Lower bounds from spin-reflection positivity for p-divinylbenzene in the Pariser–Parr–Pople model

The molecule is C₁₀H₁₀, with the SMILES C=Cc1ccc(C=C)cc1. Its 10 carbons, numbered in that order, have one π orbital each, and the 10 bonds are 1–2–…–8, 9–10, 3–10 and 6–9. The Hamiltonian is H = −Σ tᵢⱼhᵢⱼ + U Σ nᵢ↑nᵢ↓ + Σ Vᵢⱼ(nᵢ − 1)(nⱼ − 1), where hᵢⱼ = Σσ (c†ᵢσ cⱼσ + h.c.) hops along a bond. The hopping tᵢⱼ is 2.6 eV on 1–2 and 7–8, 2.2 eV on 2–3 and 6–7, and 2.4 eV on the other bonds, with U = 11.26 eV. The geometry is idealized as flat, with bonds of 1.4 Å, regular rings, radial bonds from the rings and 120° angles in the chains; 1–2–3–4 and 9–6–7–8 are trans. The last sum has each pair of atoms once. At r Å apart, Vᵢⱼ is Ohno's form U/√(1 + (Ur/14.4)²) rounded to 0.01 eV, which at the shortest distances gives 7.59 eV at 1.40 Å, 5.25 eV at 2.425 Å and 4.68 eV at 2.80 Å.

E(M) is the lowest energy of this finite lattice model with 10 π electrons and Sᶻ = M, that is, with total spin at least M. We certify these energies and the spin gap.

Bounds are rounded outwards (lower ones down, upper ones up), unless marked ≈. Differences and percentages come from the printed numbers, and errors marked < are rounded up.

Atoms 1, 3, 5, 7 and 9 form one sublattice, against five in the other, and we start from half the difference, M = 0. Exchange particles and holes for the down spins, with a sign on one sublattice. A state becomes a 252×252 matrix W, indexed by the occupations a of five up electrons and b of five down holes. H acts as L(W) = TW + WT + D∘W, where T is the spinless hopping, ∘ multiplies entries, and D(a, b) = ½Σᵢⱼ Vᵢⱼ(aᵢ − bᵢ)(aⱼ − bⱼ) with Vᵢᵢ = 11.26 eV. Moving one electron from atom 1 to 2 costs D = 11.26 − 7.59 = 3.67 eV. The matrix V has no eigenvalue below 1.72 eV, so the cross term −a·Vb is minus a Gram matrix.

Replacing a Hermitian W by |W| can't raise that term and changes no other, so some lowest state has W₀ ⪰ 0 (Lieb). If W ≻ 0 and L(W) ⪰ eW, then E(0) tr(W₀W) = tr(W₀L(W)) ≥ e tr(W₀W). This matrix form of Barta's bound needs only 252×252 factorizations for 63,504 amplitudes. The Hückel levels are ±5.255, ±3.960, ±2.564, ±2.400 and ±1.459 eV. W = 1 has L(W) = 2T, so the lowest five give e ≈ 2×(−15.638) = −31.276 eV. The best determinant found gives −21.25833 eV and a converged Lanczos vector −22.69669 eV. Errors below are measured from the latter, as shares of the correlation energy between the two, 1.43836 eV.

The matrix exp(−βT) is a projected spin-density-wave state, and multiplying its entries by exp(−gD), a Jastrow factor, keeps it positive (β and g are in 1/eV). With tr W² = 1 and δ = 10⁻⁷ added to the diagonal, the largest e and the Rayleigh quotient bracket E(0) (a dash is below −100):

β | g = 0 | g = 0.02 | g = 0.05 | g = 0.07 | g = 0.1
0.3 | [−29.5, −20.1] | [−24.7, −19.8] | [−24.2, −19.2] | [−24.4, −18.7] | [−24.9, −17.8]
0.5 | [–, −21.6] | [−68, −21.94] | [−25.4, −22.01] | [−23.37, −21.87] | [−24.0, −21.4]
0.7 | [–, −21.6] | [–, −22.08] | [−40, −22.47] | [−25.2, −22.54] | [−24.0, −22.38]
1.5 | [–, −21.1] | [–, −21.80] | [−70, −22.38] | [−53, −22.56] | [−42, −22.596]
3 | [–, −21.1] | [–, −21.77] | [–, −22.36] | [–, −22.55] | [–, −22.59]
10 | [–, −21.1] | [–, −21.77] | [–, −22.36] | [–, −22.55] | [–, −22.59]

The best lower bound here, at β = 0.5 and g = 0.07, errs by 47%, and the best upper bound, at β = 1.5 and g = 0.1, by 7.0%. The latter state's own lower bound is worse than that of W = 1. Lanczos vectors grown from W = 1 needn't be positive, so δ is tuned for their lower bounds.

steps | least eigenvalue of W | δ | E(0) ≥ | error | E(0) ≤ | error
4 | −0.05 | 0.1 | −25.90 | 223% | −17.921 | 332%
8 | −0.006 | 0.1 | −23.60 | 63% | −22.544 | 11%
12 | −8×10⁻⁴ | 0.03 | −23.66 | 67% | −22.6934 | 0.23%
16 | −10⁻⁴ | 0.001 | −22.84 | 10% | −22.69662 | 0.0049%
24 | −2×10⁻⁶ | 3×10⁻⁵ | −22.6988 | 0.15% | −22.69669 | <0.0007%

After 62 Lanczos steps, W's eigenvalues begin 0.946, 0.165, 0.160, 0.108 and 0.107. With δ = 10⁻⁷ it proves −22.69670 ≤ E(0) ≤ −22.69669 eV, in 0.4 s. Other sectors go the same way.

M | size of W | free electrons | E(M) ≥ | E(M) ≤ | E(M) − E(M − 1)
0 | 252 | −31.276 | −22.6967 | −22.6966 | –
1 | 210 | −28.358 | −20.0533 | −20.0532 | [2.6433, 2.6435]
2 | 120 | −23.558 | −16.4700 | −16.4699 | [3.5832, 3.5834]
3 | 45 | −18.430 | −12.7538 | −12.7537 | [3.7161, 3.7163]
4 | 10 | −10.510 | −6.9394 | −6.9393 | [5.8143, 5.8145]
5 | 1 | 0.000 | 0.0000 | 0.0000 | [6.9393, 6.9394]

So the ground state is a singlet, and the lowest state of higher spin is 2.6433 to 2.6435 eV above it, against 2.918 eV for free electrons.